Consistent marginals for the spin-(1, ½) Ising bond-alternating chain with single-ion anisotropy and a field along z

Each cell n ∈ ℤ has spins aₙ and bₙ of lengths 1 and ½ (ħ = 1), and

H = Σₙ [aˣₙbˣₙ + 0.75 bˣₙaˣₙ₊₁ − 0.5 (aᶻₙ)² − aᶻₙ − bᶻₙ].

Bound the ground-state energy per cell, e, by requiring a cluster's density matrix to look translation invariant.

Gaps and percentages come from the printed, rounded numbers, unless stated otherwise.

On the consecutive sites a₁, b₁, a₂, b₂ (written a₁…b₂), sharing each term equally among its copies gives

K = (1/2) (aˣ₁bˣ₁ + aˣ₂bˣ₂) + (3/4) bˣ₁aˣ₂ − (1/4) [(aᶻ₁)² + (aᶻ₂)²] − (1/2) (aᶻ₁ + aᶻ₂ + bᶻ₁ + bᶻ₂),

whose translates add up to H. The sectors of K begin at −2.1174 for even parity of the number of steps down from all spins up and −1.849 for odd. So e ≥ −2.1174 (bounds are verified and rounded outwards). Averaged over translations, the true state has the same reduced density matrix (marginal) on a₁b₁ and a₂b₂, and minimizing ⟨K⟩ under that condition raises the bound to −2.0902. To see what matters, each row below requires one more operator to have the same mean on all its copies in the cluster. Each was picked for its gain and simplicity, from up to 13 tried at that step.

operator | copies' means in the previous optimal density matrix | e ≥ | part of the full gain so far | lost if only this row is dropped (from unrounded values)
(aᶻₙ)² | 0.977, 0.923 | −2.1068 | 39% | 10%
bᶻₙ | 0.425, 0.480 | −2.0912 | 96% | 58%
aᶻₙ | 0.955, 0.947 | −2.0904 | 99% | 3%

The multipliers of these conditions add terms that cancel between translates. Rounded, they give the certificate

K′ = 0.5 aˣ₁bˣ₁ + 0.5 aˣ₂bˣ₂ + 0.75 bˣ₁aˣ₂ − 0.5 (aᶻ₂)² − 0.25 aᶻ₁ − 0.75 aᶻ₂ − bᶻ₁.

The sectors of K′ begin at −2.09054 for even parity and −2.09054 for odd. So e ≥ −2.0906. The last row's −2.0904 uses the multipliers before rounding, and the full −2.0902 uses all the conditions, in separate certificates.

On b₁…b₃, equal shares give −2.0989, and equal marginals on b₁a₂b₂ and b₂a₃b₃ give −2.0860.

operator | copies' means in the previous optimal density matrix | e ≥ | part of the full gain so far | lost if only this row is dropped (from unrounded values)
bᶻₙ(aᶻₙ₊₁)² | 0.470, 0.438 | −2.0911 | 60% | 10%
bᶻₙ | 0.452, 0.457, 0.475 | −2.0873 | 90% | 7%
(aᶻₙ)²bᶻₙ | 0.460, 0.465 | −2.0862 | 98% | 9%

Rounded, the multipliers of these conditions give

K″ = 0.5 aˣ₂bˣ₂ + 0.5 aˣ₃bˣ₃ + 0.375 bˣ₁aˣ₂ + 0.375 bˣ₂aˣ₃ − 0.25 (aᶻ₂)² − 0.25 (aᶻ₃)² − 0.5 aᶻ₂ − 0.5 aᶻ₃ − 0.435 bᶻ₁ − 0.075 bᶻ₂ − 0.49 bᶻ₃ + 0.43 bᶻ₁(aᶻ₂)² − 0.43 bᶻ₂(aᶻ₃)² − 0.42 (aᶻ₂)²bᶻ₂ + 0.42 (aᶻ₃)²bᶻ₃.

The sectors of K″ begin at −2.086204 for even parity and −2.084 for odd. So e ≥ −2.0863. The last row's −2.0862 uses the multipliers before rounding, and the full −2.0860 uses all the conditions, in separate certificates.

Matrix-product states of bond dimension χ give e ≤ −2.08403 (χ = 2) and −2.08407 (χ = 4 to 32). The best product state found has −2.00009, so the correlation energy is about 0.08398. The table's three lower bounds impose no condition, equal means for the terms of H, and equal marginals. The gap from the third to −2.08407 is given relative to the correlation energy.

best cluster tried of each length | states | no condition | terms of H | marginals | gap | time
b₁a₂b₂ | 12 | −2.109 | −2.108 | −2.108 | 28% | 0.03 s
a₁…b₂ | 36 | −2.1174 | −2.0904 | −2.0902 | 7.3% | 0.04 s
b₁…b₃ | 72 | −2.0989 | −2.0861 | −2.0860 | 2.3% | 0.07 s
a₁…b₃ | 216 | −2.102 | −2.0851 | −2.08497 | 1.1% | 0.4 s
b₁…b₄ | 432 | −2.095 | −2.08448 | −2.08439 | 0.38% | 4 s

Hence −2.08439 ≤ e ≤ −2.08407. The lower bound comes from the marginals on b₁…b₄, by a separate certificate that is not printed. On b₁…b₄, operators outside H close 22% of the gap left at −2.08448.

uncertified mean | optimum on 4 spins | on 7 | trial state
aˣₙbˣₙ | −0.125 | −0.114 | −0.113
bˣₙaˣₙ₊₁ | −0.107 | −0.093 | −0.091
(aᶻₙ)² | 0.957 | 0.963 | 0.964
aᶻₙ | 0.952 | 0.959 | 0.960
bᶻₙ | 0.454 | 0.461 | 0.462

The optimum has entropy under 0.01 bits on a₁…b₂ but 0.26 on a₁b₁, a drop that no translation-invariant state can have. On b₁…b₄ the drop is 0.21 bits.

With coefficient g on O = aᶻₙ + bᶻₙ, equal marginals within a₁…b₃ and freshly optimized trial states with χ ≤ 16 give:

g | e ≥ | e ≤ | product state | gap | ⟨O⟩ at the optimum | in the trial state
−0.25 | −1.22846 | −1.22795 | −1.22669 | 40% | 0.539 | 0.530
−0.5 | −1.4305 | −1.4214 | −1.4043 | 53% | 1.070 | 1.050
−1 | −2.08497 | −2.08407 | −2.00009 | 1.1% | 1.417 | 1.421
−1.5 | −2.80791 | −2.80775 | −2.75000 | 0.28% | 1.464 | 1.464
−2 | −3.544318 | −3.544277 | −3.500000 | 0.093% | 1.479 | 1.479